Blume–Capel model on the stacked honeycomb lattice, with J₁, J₂, J₃, h and D

The infinite stacked honeycomb lattice consists of the integer points (x, y, z) with x − y not divisible by 3, with metric R² = x² + xy + y² + 2z². Each site has a spin S = 0 or ±1, and H = Σ J SᵢSⱼ + Σ D Sᵢ² − Σ h Sᵢ, counting each pair once, with couplings labelled by symmetry class.

class | R² | example | pairs per site
1 | 1 | (1,0,0) to (0,1,0) | 3/2
2 | 2 | (1,0,0) to (1,0,1) | 1
3 | 3 | (0,1,0) to (1,0,1), Δz = ±1 | 3

Bound the ground-state energy per site, E₀, for (J₁, J₂, J₃, h, D) = (8, −4, −2, 15, 10), (5, 1, 1, 20, −1) and (−3, −1, −1, 1, 2).

With spatial averages M = ⟨S⟩, Q = ⟨S²⟩ and C = ⟨SᵢSⱼ⟩, the energy per site is E = (3/2)J₁C₁ + J₂C₂ + 3J₃C₃ − hM + DQ. An inequality that holds in every state of a small cluster can be averaged over all the cluster's symmetry images. That makes it a linear constraint on these moments in any configuration, periodic or not. Below, a, b, c, … are the values on a cluster's sites, in order, and brackets give the classes of their pairs. Each step adds a constraint that the last optimum violates, and minimizes E again. The steps were picked from a wider search, with the final certificate known.

For (8, −4, −2, 15, 10), E = −15M + 10Q + 12C₁ − 4C₂ − 6C₃. Term by term, E ≥ −37 at the moments (M, Q, C₁, C₂, C₃) = (1, 0, −1, 1, 1).
On the site a (1,0,0), the integer N = a has ⟨N⟩ = M and ⟨N²⟩ = Q, so N(N−1) ≥ 0 gives L₁ = −M + Q ≥ 0. It was −1 at the last optimum; now linear programming gives E ≥ −27 at (1, 1, −1, 1, 1).
On (1,0,0), (0,1,0) [in class 1], (a+b)(a+b−1) ≥ 0 gives L₂ = −M + Q + C₁ ≥ 0. It was −1; now E ≥ −15 at (1, 1, 0, 1, 1).
On the sites of L₂, (a+b−1)(a+b−2) ≥ 0 gives L₃ = 1 − 3M + Q + C₁ ≥ 0. It was −1; now E ≥ −27/2 at (1/2, 1, −1/2, 1, 1).
On the sites of L₂, −a − b + ab ≥ −1 in all 3² states, so L₄ = 1 − 2M + C₁ ≥ 0. It was −1/2; now E ≥ −25/2 at (1/2, 1/2, 0, 1, 1).
On (1,0,0), (1,0,1) [in class 2], (a−b)(a−b−1) ≥ 0 gives L₅ = Q − C₂ ≥ 0. It was −1/2; now E ≥ −12 at (0, 1, −1, 1, 1).
On the right triangle a (1,0,0), b (0,1,0), c (1,0,1) [ab in class 1; ac in 2; bc in 3], (a+2b−c)(a+2b−c−1) ≥ 0 gives L₆ = −M + 3Q + 2C₁ − C₂ − 2C₃ ≥ 0. It was −2; now E ≥ −6 at (4/5, 4/5, 3/5, 4/5, 1).
On the sites of L₆, (a+b−c)(a+b−c−1) ≥ 0 gives L₇ = −M + 3Q + 2C₁ − 2C₂ − 2C₃ ≥ 0. It was −4/5; now E ≥ −11/2 at (1/2, 1/2, 0, 0, 1/2).
The certificate is E + 11/2 = (1/2)L₁ + (1/2)L₂ + (11/2)L₄ + 2L₆ + L₇, in which no term is negative. From above, a search of periodic cells suggests S = +1 where 2x − 2y + 3z ≡ 1, 2 mod 6; otherwise S = 0 (4-site cell). Per cell SᵢSⱼ sums to 0 over 6, 0 over 4 and 6 over 12 pairs, which matches the optimum, so E₀ = −11/2.
Relative to the ordering energy (a uniformly random configuration’s energy minus this one’s), 20/3 + 11/2 = 73/6, the gap went 259%, 177%, 78%, 66%, 58%, 53%, 4.1%, 0, and dropping one constraint reopens it to 4.1% (L₂), 21% (L₄), 8.2% (L₆) or 4.1% (L₇). Dropping just L₁ costs nothing. For general couplings the multipliers are (h + D − 3J₁)/2 on L₁, (3J₁ + 9J₃ − h + D)/2 on L₂, (h − 3J₃ − D)/2 on L₄, J₂ − 3J₃ on L₆ and (3J₃ − 2J₂)/2 on L₇. Varying h alone, the proof holds for 14 ≤ h ≤ 16.

For (5, 1, 1, 20, −1), E = −20M − Q + (15/2)C₁ + C₂ + 3C₃. With L₁ to L₇, E ≥ −35/2 at (1, 1, 1, −1, −1).
On (0,1,0), (1,0,1) [in class 3], (a+b)(a+b−1) ≥ 0 gives L₈ = −M + Q + C₃ ≥ 0. It was −1; now E ≥ −29/2 at (1, 1, 1, −1, 0).
On the sites of L₅, (a+b)(a+b−1) ≥ 0 gives L₉ = −M + Q + C₂ ≥ 0. It was −1; now E ≥ −27/2 at (1, 1, 1, 0, 0).
On the sites of L₈, −a − b + ab ≥ −1 in all 3² states, so L₁₀ = 1 − 2M + C₃ ≥ 0. It was −1; now E ≥ −25/2 at (0, 1, −1, −1, −1).
On the rectangle a (1,0,0), b (0,1,0), c (1,0,1), d (0,1,1) [ab, cd in 1; ac, bd in 2; ad, bc in 3], N = a+b+c+d has ⟨N⟩ = 4M and ⟨N²⟩ = 4Q + 4C₁ + 4C₂ + 4C₃, so (N−1)(N−2) ≥ 0 gives L₁₁ = 1 − 6M + 2Q + 2C₁ + 2C₂ + 2C₃ ≥ 0. It was −3; now E ≥ −11 at (3/4, 1, 1/2, −1/4, 1/2).
The certificate is E + 11 = (13/2)L₄ + 2L₁₀ + (1/2)L₁₁ + 2(1 − Q). Take S = −1 where 2x − 2y + 3z ≡ 2 mod 6; otherwise S = +1 (4-site cell). Per cell SᵢSⱼ sums to 0 over 6, 0 over 4 and 0 over 12 pairs, and the moments are (1/2, 1, 0, 0, 0), so E₀ = −11.
Relative to the ordering energy, −2/3 + 11 = 31/3, the gap went 63%, 34%, 24%, 15%, 0, and dropping one constraint reopens it to 31% (L₄), 19% (L₁₀) or 15% (L₁₁). The simpler choice of S = −1 where x − y ≡ 2 mod 3; otherwise S = +1 (2-site cell) has moments (0, 1, −1, 1, −1), so the certificate's nonzero term is L₁₁ = 1, and it lies (1/2)·1 = 1/2 above the lower bound.

For (−3, −1, −1, 1, 2), E = −M + 2Q − (9/2)C₁ − C₂ − 3C₃. With L₁ to L₁₁, E ≥ −15/2 at (1, 1, 1, 1, 1).
The certificate is E + 15/2 = L₁ + L₅ + (9/2)(1 − C₁) + 3(1 − C₃). Take S = +1 everywhere. Per cell SᵢSⱼ sums to 3 over 3, 2 over 2 and 6 over 6 pairs, which matches the optimum, so E₀ = −15/2.
Relative to the ordering energy, 4/3 + 15/2 = 53/6, dropping one constraint reopens the gap to 1.9% (L₁). Dropping just L₅ costs nothing. For general couplings the multipliers are h on L₁, D − h on L₅, −3J₁/2 on (1 − C₁), h − J₂ − D on (1 − C₂) and −3J₃ on (1 − C₃). Varying h alone, the proof holds for 1 ≤ h ≤ 2.

The searches whose results were kept took 0.3 s.